Ising model on the stuffed honeycomb lattice, with J₁, J₁′, W₁, W₂ and h

The infinite stuffed honeycomb lattice consists of the integer points (x, y), of type A where x − y is divisible by 3 and B elsewhere, with metric R² = x² + xy + y². Each site has a spin σ = ±1, and H = Σ J σᵢσⱼ + Σ W σᵢσⱼσₖ − Σ h σᵢ, counting each pair once, with couplings labelled by symmetry class. W₁ acts on every image of the equilateral triangle (0,0), (1,0), (0,1) (2 per site). W₂ acts on every image of the triangle (−1,0), (0,0), (0,1) (2 per site).

class | R² | example | pairs per site
1 | 1 | (0,0) to (1,0), A–B | 2
1′ | 1 | (1,0) to (0,1), B–B | 1

Bound the ground-state energy per site, E₀, for (J₁, J₁′, W₁, W₂, h) = (4, −1, −2, 1, 10), (3, 3, −1, 1, 1) and (3, 2, 1, −1, 4).

With spatial averages M = ⟨σ⟩, C = ⟨σᵢσⱼ⟩ and T = ⟨σᵢσⱼσₖ⟩, the energy per site is E = 2J₁C₁ + J₁′C₁′ + 2W₁T₁ + 2W₂T₂ − (1/3)hM_A − (2/3)hM_B. An inequality that holds in every state of a small cluster can be averaged over all the cluster's symmetry images. That makes it a linear constraint on these moments in any configuration, periodic or not. Below, a, b, c, … are the values on a cluster's sites, in order, and brackets give the classes of their pairs. Each step adds a constraint that the last optimum violates, and minimizes E again. The steps were picked from a wider search, with the final certificate known.

For (4, −1, −2, 1, 10), E = −(10/3)M_A − (20/3)M_B + 8C₁ − C₁′ − 4T₁ + 2T₂. Term by term, E ≥ −25 at the moments (M_A, M_B, C₁, C₁′, T₁, T₂) = (1, 1, −1, 1, 1, −1).
On the pair a (0,0), b (1,0) [types AB; in class 1], L₁ = ⟨(1−a)(1−b)⟩ = 1 − M_A − M_B + C₁ ≥ 0. It was −2 at the last optimum; now linear programming gives E ≥ −55/3 at (−1, 1, −1, 1, 1, −1).
On the equilateral triangle a (0,0), b (1,0), c (0,1) [types ABB; ab, ac in class 1; bc in 1′; abc in T₁], L₂ = ⟨(1−a)(1−b)(1−c)⟩ = 1 − M_A − 2M_B + 2C₁ + C₁′ − T₁ ≥ 0. It was −2; now E ≥ −35/3 at (1, −1, −1, 1, 1, −1).
On (−1,0), (0,0), (0,1) [types BAB], add these lines, whose means follow the arrows:
  a + c → 2M_B
  ab + bc → 2C₁
  2abc → 2T₂
Over 2³ states the least sum is −2, so L₃ = 1 + M_B + C₁ + T₂ ≥ 0. It was −2; now E ≥ −11 at (−1, 1/2, −1/2, 1, 1, −1).
On (0,0), (1,0), (0,1) [types ABB; bc in class 1′; abc in T₁], ⟨(1+a)(1−b)(1+c) + (1+a)(1+b)(1−c)⟩ = 2 + 2M_A − 2C₁′ − 2T₁, so L₄ = 1 + M_A − C₁′ − T₁ ≥ 0. It was −2; now E ≥ −31/3 at (1, 0, 0, 1, 1, −1).
The certificate is E + 31/3 = (13/3)L₁ + (3/2)L₂ + (2/3)L₃ + (5/2)L₄ + (4/3)(1 + T₂), in which no term is negative. From above, a search of periodic cells suggests σ = −1 on type A and σ = +1 on type B. Per cell 6 of 6 and 0 of 3 pairs are antiparallel, and the moments are (−1, 1, −1, 1, −1, −1), so E₀ = −31/3.
Relative to the ordering energy (a uniformly random configuration’s energy minus this one’s), 31/3, the gap went 142%, 77%, 13%, 6.5%, 0, and dropping one constraint reopens it to 58% (L₂), 13% (L₃) or 6.5% (L₄). Dropping just L₁ costs nothing.

For (3, 3, −1, 1, 1), E = −(1/3)M_A − (2/3)M_B + 6C₁ + 3C₁′ − 2T₁ + 2T₂. With L₁ to L₄, E ≥ −8 at (−1, −1, −1, −1, 1, 1).
On (0,0), (1,0), (0,1) [types ABB; ab, ac in 1; bc in 1′], ⟨(a+b+c)²⟩ = 3 + 4C₁ + 2C₁′ ≥ 1, as the sum is odd, so L₅ = 1 + 2C₁ + C₁′ ≥ 0. It was −2; now E ≥ −20/3 at (−1, 0, 0, −1, 1, −1).
The certificate is E + 20/3 = (4/3)L₂ + 2L₃ + (2/3)L₅ + (1 + M_A) + (1 + C₁′) + (2/3)(1 − T₁). Take σ = +1 only where x − y ≡ 2 mod 3 (3-site cell). Per cell 3 of 6 and 3 of 3 pairs are antiparallel, which matches the optimum, so E₀ = −20/3.
Relative to the ordering energy, 20/3, the gap went 20%, 0, and dropping one constraint reopens it to 15% (L₂) or 20% (L₅). Dropping just L₃ costs nothing. For general couplings the multipliers are (3W₂ + h)/3 on L₂, 2W₂ on L₃, (3J₁ − 6W₂ − h)/3 on L₅, W₂ on (1 + M_A), J₁′ + W₂ − J₁ on (1 + C₁′) and (−6W₁ − 3W₂ − h)/3 on (1 − T₁). Varying h alone, the proof holds for −3 ≤ h ≤ 3.

For (3, 2, 1, −1, 4), E = −(4/3)M_A − (8/3)M_B + 6C₁ + 2C₁′ + 2T₁ − 2T₂. With L₁ to L₅, E ≥ −28/3 at (−1, 1, −1, 1, −1, 1).
On the sites of L₃, add:
  −(a + c) → −2M_B
  ab + bc → 2C₁
  −2abc → −2T₂
Over 2³ states the least sum is −2, so L₆ = 1 − M_B + C₁ − T₂ ≥ 0. It was −2; now E ≥ −22/3 at (1, 0, 0, −1, −1, 1).
The certificate is E + 22/3 = (4/3)L₁ + (5/3)L₅ + (4/3)L₆ + (1/3)(1 + C₁′) + 2(1 + T₁) + (2/3)(1 − T₂). Take σ = −1 only where x − y ≡ 2 mod 3 (3-site cell). Per cell 3 of 6 and 3 of 3 pairs are antiparallel, which matches the optimum, so E₀ = −22/3.
Relative to the ordering energy, 22/3, the gap went 27%, 0, and dropping one constraint reopens it to 45% (L₅) or 27% (L₆). Dropping just L₁ costs nothing. As M_A = 1 − L₁ + L₆ − (1 − T₂), and M_A ≤ 1 always, any configuration within ε of E₀ has 1 − (3/2)ε ≤ M_A ≤ 1.

The searches whose results were kept took 0.02 s, with candidate clusters and inequalities already listed.